³²S in the d5/2–s1/2–d3/2 shell model with a contact force, spin 2

³²S is modelled as eight protons and eight neutrons outside an inert ¹⁶O core, in the finite basis of the orbits 0d5/2, 1s1/2 and 0d3/2 at ε = 0, 0.9 and 5.1 MeV. They interact only through the contact force −C b³ δ(r₁ − r₂), for oscillator orbitals of length b, with C = 120 MeV for pairs of isospin 0 and 80 MeV for isospin 1. Bound E, the lowest of the 4,518 levels with spin I = 2.

Bounds are rounded outwards (lower ones down, upper ones up). Gaps come from the printed numbers, and each set of other percentages is rounded to sum to 100%, counting any unlisted rest.

Diagonal elements of the interaction V, in MeV:
d5/2–d5/2, J = 0…5: −4.00, −3.26, −0.91, −1.83, −0.38, −2.86
d5/2–s1/2, J = 2, 3: −0.95, −2.38 (T = 0) and −0.95, 0 (T = 1)
d5/2–d3/2, J = 1…4: −7.20, −2.86, −1.49, −2.86 (T = 0) and 0, −0.46, 0, −1.52 (T = 1)
s1/2–s1/2, J = 0, 1: −3.25, −4.88
s1/2–d3/2, J = 1, 2: −2.38, −1.43 (T = 0) and 0, −0.63 (T = 1)
d3/2–d3/2, J = 0…3: −2.67, −2.40, −0.53, −2.40
Between J = 0 pairs in d5/2, s1/2, d3/2, V ≈ [−4.00, −1.37, −3.27; −1.37, −3.25, −1.12; −3.27, −1.12, −2.67].

Average over all determinants of protons (d5/2)⁶ (s1/2)², neutrons (d5/2)⁶ (s1/2)². Pair counts times means of the unrounded V, isospin 0 then 1, are 21·(−2.571) + 45·(−0.800) for d5/2–d5/2, 12·(−1.786) + 36·(−0.397) for d5/2–s1/2 and 3·(−4.881) + 3·(−3.254) for s1/2–s1/2. With Σε = 3.6, this centroid, taken without regard to spin, is −146.52.

H is the sum over 120 pairs of V + (ε₁ + ε₂)/15, whose lowest eigenvalues, with their (J, T), are at least −10.889 (1, 0), −7.187 (0, 1), −4.318 (3, 0), −4.113 (2, 0), −3.983 (1, 0), −3.606 (1, 0), −2.858 (5, 0) and −2.726 (2, 1). So E ≥ 120·(−10.889) ≥ −1306.68. By Yang's bound one pair state holds at most 16·10/(2·24) = 10/3 pairs, so filling the multiplets gives E ≥ 10·(−10.889) + 10·(−7.187) + (70/3)·(−4.318) + (50/3)·(−4.113) + 10·(−3.983) + 10·(−3.606) + (110/3)·(−2.858) + (10/3)·(−2.726) ≥ −539.84.

Minimizing ⟨H⟩ over two-body density matrices that obey necessary conditions gives a lower bound. Coupled to good angular momentum, the matrix has 63 entries, with ⟨I²⟩ = 6 (which fixes the spin only on average). D, Q and G require ⟨O†O⟩ ≥ 0 for O = aa, a†a† and a†a, and T1 and T2 require ⟨O†O + OO†⟩ ≥ 0 for a†a†a† and a†a†a, in blocks labelled by the rank and isospin of O. Where a row's optimum clearly violates a block not yet imposed, one is named.
conditions | blocks, largest size | E ≥ | gap | violated eigenvalue | time
D | 10, 5 | −964.67 | 8000% | G(0, 1): −17 | 20 ms
DQ | 20, 5 | −314.67 | 1565% | G(0, 1): −3.0 | 40 ms
DG | 22, 8 | −175.09 | 183% | Q(2, 1): −0.24 | 60 ms
DQG | 32, 8 | −169.35 | 126% | T2(3/2, 1/2): −0.18 | 70 ms
+T1 | 45, 22 | −169.30 | 126% | T2(3/2, 1/2): −0.18 | 0.2 s
+T2 | 60, 66 | −163.36 | 67% | – | 2 s
From above, diagonalization (24,246 states, 5 s) gives −156.62. So −163.36 ≤ E ≤ −156.62 MeV, with the lower bound from the +T2 row, whose own certificate isn't printed. Gaps to that upper bound are shares of 10.10 MeV, the trial state's gain below the centroid.

In the trial state, the DQG certificate's squares make up its gap of 12.73 MeV (G 72%, Q 28%). Of its 12 G blocks, these matter most. Listed, from unrounded values, are the lowest eigenvalue at the DQ optimum, the MeV lost if the block is dropped, its squares' value in the trial state, and the main transitions in its leading square.
block | eigenvalue | loss | value | transitions
(0, 1) | −3.00 | 28 | 0.61 | 51% d5/2→d5/2, 35% d3/2→d3/2, 14% s1/2→s1/2
(1, 0) | −0.74 | 19 | 0.40 | 49% d3/2→d5/2, 16% d3/2→d3/2, 14% s1/2→s1/2
(1, 1) | −0.72 | 8.0 | 1.05 | 35% d3/2→d5/2, 23% d5/2→d5/2, 18% d5/2→d3/2
(3, 0) | −0.97 | 6.1 | 2.44 | 41% d3/2→d5/2, 34% d5/2→d5/2, 14% d3/2→d3/2
(2, 0) | −1.74 | 4.0 | 2.23 | 36% s1/2→d5/2, 28% d5/2→s1/2, 23% d3/2→s1/2
(2, 1) | −1.74 | 3.7 | 2.36 | 31% d5/2→d5/2, 26% d3/2→d5/2, 15% s1/2→d5/2

The orbits' occupations (uncertified), and the number of pairs in the fullest J = 0 isotriplet:
optimum | d5/2 | s1/2 | d3/2 | pairs
DQ | 7.75 | 2.00 | 6.25 | 1.68
DQG | 8.72 | 2.69 | 4.59 | 2.85
+T1 | 8.67 | 2.68 | 4.65 | 2.92
+T2 | 9.32 | 3.14 | 3.54 | 2.50
diagonalization | 8.93 | 2.83 | 4.24 | 2.55

With ⟨H⟩ ≤ −156.61 (just above the upper bound) added, the last rung proves that the lowest state has, on average, 7.19 to 11.33 nucleons in d5/2, 0.33 to 4.00 in s1/2 and 1.10 to 5.91 in d3/2. So d5/2 holds at least 0.67 fewer than the 12 of simple filling.